Bounds on the charge dispersion of a superconducting island with Josephson energy −10 cos φ − 4 cos 3φ − 20 cos 6φ

A superconducting island has H = 4(n − g)² + V in units of its charging energy e²/2C, with V = −10 cos φ − 4 cos 3φ − 20 cos 6φ. The phase φ has period 2π, and n = −i d/dφ counts Cooper pairs, with no cut-off. The offset charge is g. Bound the charge dispersion, Δ, which is the ground energy at g = ½ minus that at g = 0.

Bounds, including derived ones, are rounded outwards (lower ones down, upper ones up). The relative width of Δ's interval comes from the printed numbers.

Gauging g away makes ψ periodic at g = 0 and antiperiodic at g = ½. Let E₀ be the lowest periodic level, and E₊ and E₋ the lowest even and odd antiperiodic ones, so that Δ = min(E₊, E₋) − E₀. In z = cos φ, V = −640z⁶ + 960z⁴ − 16z³ − 360z² + 2z + 20. Each of these states has the sign of a known function G, so μₜ = ∫zᵗ Gψ dφ are moments of a positive measure (Handy and Bessis). Write (H − E)Gh = GR, with primes for d/dz. Then ∫GRψ = 0 for h = zᵗ is their recursion, and their Hankel minors are nonnegative.
For E₀, with G = 1 and μ₀ = 1:
  R = (4z² − 4)h″ + 4zh′ + (−640z⁶ + 960z⁴ − 16z³ − 360z² + 2z + 20 − E)h
  −640μₜ₊₆ + 960μₜ₊₄ − 16μₜ₊₃ − 360μₜ₊₂ + 2μₜ₊₁ + [4(t² + 5) − E]μₜ − 4t(t − 1)μₜ₋₂ = 0
  μ₆ = (20 − E + 2μ₁ − 360μ₂ − 16μ₃ + 960μ₄)/640
  μ₇ = (24μ₁ − Eμ₁ + 2μ₂ − 360μ₃ − 16μ₄ + 960μ₅)/640
  μ₈ = (44 − 3E + 6μ₁ − 1008μ₂ − 2Eμ₂ − 44μ₃ + 2160μ₄ − 32μ₅)/1280
  μ₄μ₆ − μ₅² = (20μ₄ − Eμ₄ + 2μ₁μ₄ − 360μ₂μ₄ − 16μ₃μ₄ + 960μ₄² − 640μ₅²)/640 ≥ 0
For E₊, with G = cos(φ/2) and μ₀ = 1:
  R = (4z² − 4)h″ + (8z − 4)h′ + (−640z⁶ + 960z⁴ − 16z³ − 360z² + 2z + 21 − E)h
  −640μₜ₊₆ + 960μₜ₊₄ − 16μₜ₊₃ − 360μₜ₊₂ + 2μₜ₊₁ + [(4t² + 4t + 21) − E]μₜ − 4tμₜ₋₁ − 4t(t − 1)μₜ₋₂ = 0
  μ₆ = (21 − E + 2μ₁ − 360μ₂ − 16μ₃ + 960μ₄)/640
  μ₇ = (−4 + 29μ₁ − Eμ₁ + 2μ₂ − 360μ₃ − 16μ₄ + 960μ₅)/640
  μ₈ = (47 − 3E − 10μ₁ − 990μ₂ − 2Eμ₂ − 44μ₃ + 2160μ₄ − 32μ₅)/1280
  μ₄μ₆ − μ₅² = (21μ₄ − Eμ₄ + 2μ₁μ₄ − 360μ₂μ₄ − 16μ₃μ₄ + 960μ₄² − 640μ₅²)/640 ≥ 0
For E₋, with G = sin(φ/2) and μ₀ = 1:
  R = (4z² − 4)h″ + (8z + 4)h′ + (−640z⁶ + 960z⁴ − 16z³ − 360z² + 2z + 21 − E)h
  −640μₜ₊₆ + 960μₜ₊₄ − 16μₜ₊₃ − 360μₜ₊₂ + 2μₜ₊₁ + [(4t² + 4t + 21) − E]μₜ + 4tμₜ₋₁ − 4t(t − 1)μₜ₋₂ = 0
  μ₆ = (21 − E + 2μ₁ − 360μ₂ − 16μ₃ + 960μ₄)/640
  μ₇ = (4 + 29μ₁ − Eμ₁ + 2μ₂ − 360μ₃ − 16μ₄ + 960μ₅)/640
  μ₈ = (47 − 3E + 22μ₁ − 990μ₂ − 2Eμ₂ − 44μ₃ + 2160μ₄ − 32μ₅)/1280
  μ₄μ₆ − μ₅² = (21μ₄ − Eμ₄ + 2μ₁μ₄ − 360μ₂μ₄ − 16μ₃μ₄ + 960μ₄² − 640μ₅²)/640 ≥ 0

An h with R > 0 contradicts this, and so excludes E. For G = 1 and E = −5,
  h = −z⁸ − 10z⁷ + 12z⁵ + 1.4z⁴ − 3.4z³ − 1.1z² − 2.5z − 0.3
  h′ = −8z⁷ − 70z⁶ + 60z⁴ + 5.6z³ − 10.2z² − 2.2z − 2.5
  h″ = −56z⁶ − 420z⁵ + 240z³ + 16.8z² − 20.4z − 2.2
  R = 640z¹⁴ + 6400z¹³ − 960z¹² − 17264z¹¹ − 376z¹⁰ + 17294z⁹ + 1555z⁸ − 8216.4z⁷ − 1065.6z⁶ + 2024.4z⁵ + 265.8z⁴ − 264.8z³ − 9.3z² + 8.5z + 1.3
R is positive for −1 < z < 1, with minimum 0.26 at z ≈ 0.602. Here h changes sign at z ≈ −0.124. Kept only where h < 0, so that hR < 0, the test function is a trial state of energy below E, so E₀ < −5.
For G = cos(φ/2) and E = −14,
  h = z⁶ + 2z⁵ − 3z⁴ − 2z³ + 3.3z² − 1.4z + 0.77
  h′ = 6z⁵ + 10z⁴ − 12z³ − 6z² + 6.6z − 1.4
  h″ = 30z⁴ + 40z³ − 36z² − 12z + 6.6
  R = −640z¹² − 1280z¹¹ + 2880z¹⁰ + 3184z⁹ − 5384z⁸ − 1694z⁷ + 3994.2z⁶ − 396.8z⁵ − 935.4z⁴ + 220.28z³ + 82.7z² − 37.06z + 6.15
R is positive for −1 < z < 1. As h > 0 too, the local energy E + R/h exceeds E, and E₊ > −14 (Barta).
The table has the best bounds found as more moments are used, each with an exactly checked h. Diagonalization guides the search for E.

moments up to | E₀ | E₊ | E₋ | Δ | seconds
z⁶ | [−34.2, 29.1] | [−33.2, 30.1] | [−33.1, 30.1] | ≤ 64.3 | 0.2
z⁸ | [−28.2, 14.5] | [−27.6, 14.5] | [−22.1, 22.1] | ≤ 42.7 | 0.1
z¹⁰ | [−26.3, 14.1] | [−22.0, 13.7] | [−16.5, 20.0] | ≤ 40 | 0.1
z¹² | [−12.9, 6.7] | [−12.1, 0.5] | [−3.2, 7.9] | ≤ 13.4 | 0.2
z¹⁶ | [−9.7, −6.8] | [−9.3, −7.1] | [0.3, 2.6] | ≤ 2.6 | 0.2
z²⁰ | [−8.34, −8.21] | [−8.315, −8.226] | [1.417, 1.479] | ≤ 0.114 | 0.3
z²⁴ | [−8.2806, −8.2714] | [−8.2735, −8.2687] | [1.4438, 1.4517] | ≤ 0.0119 | 0.6
z²⁸ | [−8.27622, −8.27582] | [−8.27128, −8.27100] | [1.44781, 1.44812] | [0.00454, 0.00522] | 0.8
z³² | [−8.2760248, −8.2760184] | [−8.2711436, −8.2711395] | [1.4479629, 1.4479658] | [0.0048748, 0.0048853] | 1
z⁴⁰ | [−8.27602163, −8.27602162] | [−8.27114158, −8.27114156] | [1.44796432, 1.44796433] | [0.00488004, 0.00488007] | 3

The last interval for Δ has a width of 6.1×10⁻⁶ times its midpoint. At g = ½ the ground state is even about φ = 0 in this gauge, and the first excitation energy lies in [9.71910588, 9.71910591].

The same method gives Δ as the capacitance is scaled, with V and the unit of energy kept. The factor 3 was not tried, as diagonalization gives too small a Δ there.

factor | Δ
0.5 | [0.130957, 0.131056]
1 | [0.00488004, 0.00488007]
2 | [0.00001596, 0.00001610]